Barta bounds for the 2pσ level of NaH¹¹⁺ at R = 0.25

An electron in ℝ³ has H = −½Δ − 11/r_A − 1/r_B in atomic units, with A and B fixed 0.25 apart. With ξ = (r_A+r_B)/0.25 and η = (r_B−r_A)/0.25, 2pσ is f(ξ)g(η), where f has no node and g has one node. We enclose its energy E without any integral.

Bounds are rounded outwards (lower ones down, upper ones up). Gaps come from the printed bounds.

For E = −32p², 2r_Ar_B(H−E) acts on fg as the sum of
X = −(ξ²−1)∂² − 2ξ∂ + p²(ξ²−1) − 3ξ and Y = −(1−η²)∂² + 2η∂ + p²(1−η²) − 2.5η.
X's lowest eigenvalue α and Y's second β grow with p and cancel at 2pσ, so α + β ≥ 0 at some p proves E ≥ −32p². Barta's inequality, applied between the nodes, keeps them within the ranges of Xf/f and Yg/g for trial functions with the right numbers of nodes. These ratios have poles unless Xf and Yg vanish at the nodes.

From below, take p = 0.7658, t = (ξ−1)/(ξ+1) in [0,1), and f = (ξ+1)^(0.9588) e^(−0.7658ξ)h(t). Then Xf/f has the term (1.5316×1.9588 − 3)ξ ≥ 0.00009808, and the rest is −2.4273 − 0.9193t − [t(1−t)²h″ + (1 − 3.1456t − 0.9176t²)h′]/h. Put h = exp(∫v dt) with v = 0.248. That makes the rest
−2.6753 − 0.2007t + 0.3506t² − 0.0615t³,
whose turning and end values are −2.6753 at t = 0, −2.7057 at 0.31 and −2.5869 at 1. Adding the ξ term's 0.00009808, α ≥ −2.706.
Put g = (η−0.4872)exp(∫v dη) with v = ℓ + (η−0.4872)(0.0374 − 0.0095η), where ℓ ≈ 0.6388 has the least degree that makes Yg vanish at 0.4872. Then Yg/g = 0.5864 − 2.5η − 0.5864η² − (1−η²)(0.4272 + 0.0332η − 0.0100η² − 0.0008η³ + (9×10⁻⁵)η⁴) + 2η(0.6206 + 0.0420η − 0.0095η²) − (−2.5477 − 1.2967η − 0.0748η² + 0.019η³), the last bracket coming from differentiating the factor (η−0.4872). That is
2.7069 + 0.0047η + 0.0096η² − 0.0040η³ − 0.0101η⁴ − 0.0008η⁵ + (9×10⁻⁵)η⁶,
whose turning and end values are 2.7066 at η = −1, 2.7075 at −0.78, 2.7064 at −0.24, 2.7111 at 0.66 and 2.7064 at 1. So β ≥ 2.706, α + β ≥ 0, and E ≥ −32(0.7658)² ≥ −18.767. Here and below, coefficients are shown rounded, but each step and value uses the exact ones.

From above, take p = 0.75, and f = (ξ+1)^(1) e^(−0.75ξ)h(t). Then Xf/f has the term (1.5×2 − 3)ξ = 0, and the rest is −2.5 − t − [t(1−t)²h″ + (1 − 3t − t²)h′]/h. Put h = exp(∫v dt) with v = 0.25. That makes the rest
−2.75 − 0.313t + 0.375t² − 0.063t³,
whose turning and end values are −2.750 at t = 0, −2.821 at 0.47 and −2.750 at 1. So α ≤ −2.75.
Put g = (η−0.49)exp(∫v dη) with v = ℓ + (η−0.49)(0.03 − 0.01η), where ℓ ≈ 0.645 has the least degree that makes Yg vanish at 0.49. Then Yg/g = 0.563 − 2.5η − 0.563η² − (1−η²)(0.432 + 0.024η − 0.011η² − 0.0007η³ + 0.0001η⁴) + 2η(0.630 + 0.035η − 0.01η²) − (−2.572 − 1.310η − 0.06η² + 0.02η³)
= 2.702 + 0.046η + 0.011η² − 0.015η³ − 0.011η⁴ − 0.0007η⁵ + 0.0001η⁶,
whose turning and end values are 2.672 at η = −1, 2.734 at 0.86 and 2.732 at 1. So β ≤ 2.74, α + β ≤ −0.01, and E ≤ −32(0.75)² ≤ −18.00.

At p = 0.7658, α's floor −2.706 becomes −3.35 without the coefficient 0.248. At p = 0.7658, β's floor 2.706 becomes 2.16 with the node 0.4872 at 0.4372, 2.43 with the node 0.4872 at 0.5372, 2.59 without the coefficient 0.0374 and 2.678 without the coefficient −0.0095. Without (ξ+1)^(0.9588), Xf/f would fall like −1.4684ξ and give no bound.

Tuning p, the nodes and the polynomials in the two exponents, of the listed degrees in t and η, gives these bounds on E. It starts from a fit to the finite-difference results below. The slack is how far the floors lie under α and β at the true p.
degrees | lower | upper | gap/(−E) | slack under α, β | time
0, 1 | −23.5 | −15.9 | 41% | 0.7, 0.1 | 40 ms
0, 2 | −22.5 | −16.3 | 33% | 0.7, 0.02 | 60 ms
1, 3 | −18.76 | −18.37 | 2.1% | 0.009, 0.001 | 0.1 s
1, 4 | −18.76 | −18.38 | 2.0% | 0.009, 4×10⁻⁵ | 90 ms
2, 5 | −18.703 | −18.688 | 0.080% | 0.001, 1×10⁻⁶ | 90 ms
3, 7 | −18.69336 | −18.69254 | 0.0044% | 3×10⁻⁵, <10⁻⁶ | 0.1 s
4, 9 | −18.693198 | −18.693160 | 0.00020% | 4×10⁻⁶, <10⁻⁶ | 0.1 s

Finite differences, uncertified, give E ≈ −18.6932 and α = −β ≈ −2.706, with g vanishing at η ≈ 0.487.